Extinction rate of a population with infection, infection at distance 2, pair reproduction and death by crowding

Each site of an infinite chain is empty (0) or holds a particle (1). Strings of adjacent sites change as follows, with * for any site, which stays as it is:
1 → 0 at rate 1
10 → 11 and 01 → 11 at rate 0.75 each
1*0 → 1*1 and 0*1 → 1*1 at rate 1 each
110 → 111 and 011 → 111 at rate 2 each
111 → 101 at rate 0.5
Bound the gap α above the empty state: the supremum of the rates at which the mean particle number decays exponentially from every finite start.

Bounds are rounded outwards (lower ones down, upper ones up).

Let [w] count the occurrences of a pattern w, with * for any site, and let a prime denote the expected rate of change. Empty sites can be eliminated, as in [10] = [1] − [11]. Then
[1]′ = 2.5[1] + 2.5[11] − 2[1*1] − 4.5[111]
[11]′ = 1.5[1] + 2.5[11] + 1.5[1*1] − 8.5[111] + 2[1**1] + [1*11] + [11*1] − 4[1111]
[1*1]′ = 2[1] + 5.5[11] − 4[1*1] − 5.5[111] + 1.5[1**1] − 0.75[1*11] − 0.75[11*1] − [1111] + 2[1***1] + 2[1**11] − 2[1*1*1] − 2[1*111] + 2[11**1] − 2[111*1]
[111]′ = 7.5[11] + 1.5[1*1] − 12.5[111] + 3.75[1*11] + 3.75[11*1] − 8.5[1111] + [1**11] − [1*111] + [11**1] + 4[11*11] − [111*1] − 4[11111]

Lower bounds. These equations need not close. It is enough to find a combination F, at least a multiple of the particle number, with F′ ≤ −γF in every finite configuration; then α ≥ γ.
- F = [1] has F′ = 2.5[1] + 2.5[11] − 2[1*1] − 4.5[111]. On the configurations 1, 11, 101, 111, 1001, 1011, 1101, 1111, −F′/F is −2.50, −3.75, −1.50, −2.00, −2.50, −2.67, −2.67, −1.13. In general −F′ + 3.75F = 1.25[010] + 2[101] + 5.25[111] ≥ 0, which does not show decay.
- F = 15[1] − 11[11] = 4[1] + 11[01] has F′ = 21[1] + 10[11] − 46.5[1*1] + 26[111] − 22[1**1] − 11[1*11] − 11[11*1] + 44[1111]. On the configurations 1, 11, 101, 111, 1001, 1011, 1101, 1111, −F′/F is −1.40, −2.74, 0.15, −2.72, −0.67, 0.19, 0.19, −2.70. In general −F′ + 2.74F = 0.03[1] + 66.57[101] + 0.43[111] + 20.07[0010] + 22[1001] + 12.93[1011] + 33[1101] ≥ 0, which does not show decay.
- F = 30[1] − 25[11] − 20[1*1] + 19[111] = 4[1] + 6[01] + 20[001] + [011] has F′ = −2.5[1] + 45[11] + 11[1*1] − 50[111] − 80[1**1] + 61.25[1*11] + 61.25[11*1] − 41.5[1111] − 40[1***1] − 21[1**11] + 40[1*1*1] + 21[1*111] − 21[11**1] + 76[11*11] + 21[111*1] − 76[11111]. On the configurations 1, 11, 101, 111, 1001, 1011, 1101, 1111, −F′/F is 0.08, −1.14, −0.15, −1.12, 1.42, −0.66, −0.66, −1.12. In general −F′ + 1.15F = 0.1[1] + 0.05[01] + 2.85[101] + [0111] + 116.85[1001] + 0.65[1011] + 18.1[00010] + 18.75[01000] + 40[10001] + 42.9[10011] + 42.25[11001] + 6[11011] ≥ 0, which does not show decay.

Upper bounds. Ending the process once its particles span more than 3 sites only speeds the decay. The shapes 1, 11, 101, 111 then have the generator G = [[−4.5,1.5,2,0], [2,−11.5,0,7.5], [2,0,−7,1.5], [0,2,1.5,−13]]. The vector f = (28, 10, 15, 4) has −Gf = (81, 29, 43, 9.5) ≤ 2.90f, so α ≤ 2.90. Widths 2, 4, 6, 9, 12 with f optimized give 4.10, 2.64, 2.11, 1.73, 1.52 (the last in 4 s).

An F with F′ ≥ −γF likewise gives α ≤ γ. Linear programs over the patterns up to each length, verified in integers, give:
length | α ≥ | α ≤ | seconds
1 | fails (≈ −3.8) | 1.50 | 0.2
2 | fails (≈ −2.7) | 0.615 | 0.2
3 | fails (≈ −1.1) | 0.167 | 0.2
4 | fails (≈ −0.64) | 0.0918 | 0.2
5 | fails (≈ −0.40) | 0.0399 | 0.3
6 | fails (≈ −0.28) | 0.0228 | 0.7
8 | fails (≈ −0.15) | 0.00698 | 13

So α ≤ 0.00698, and none of these lower bounds is positive.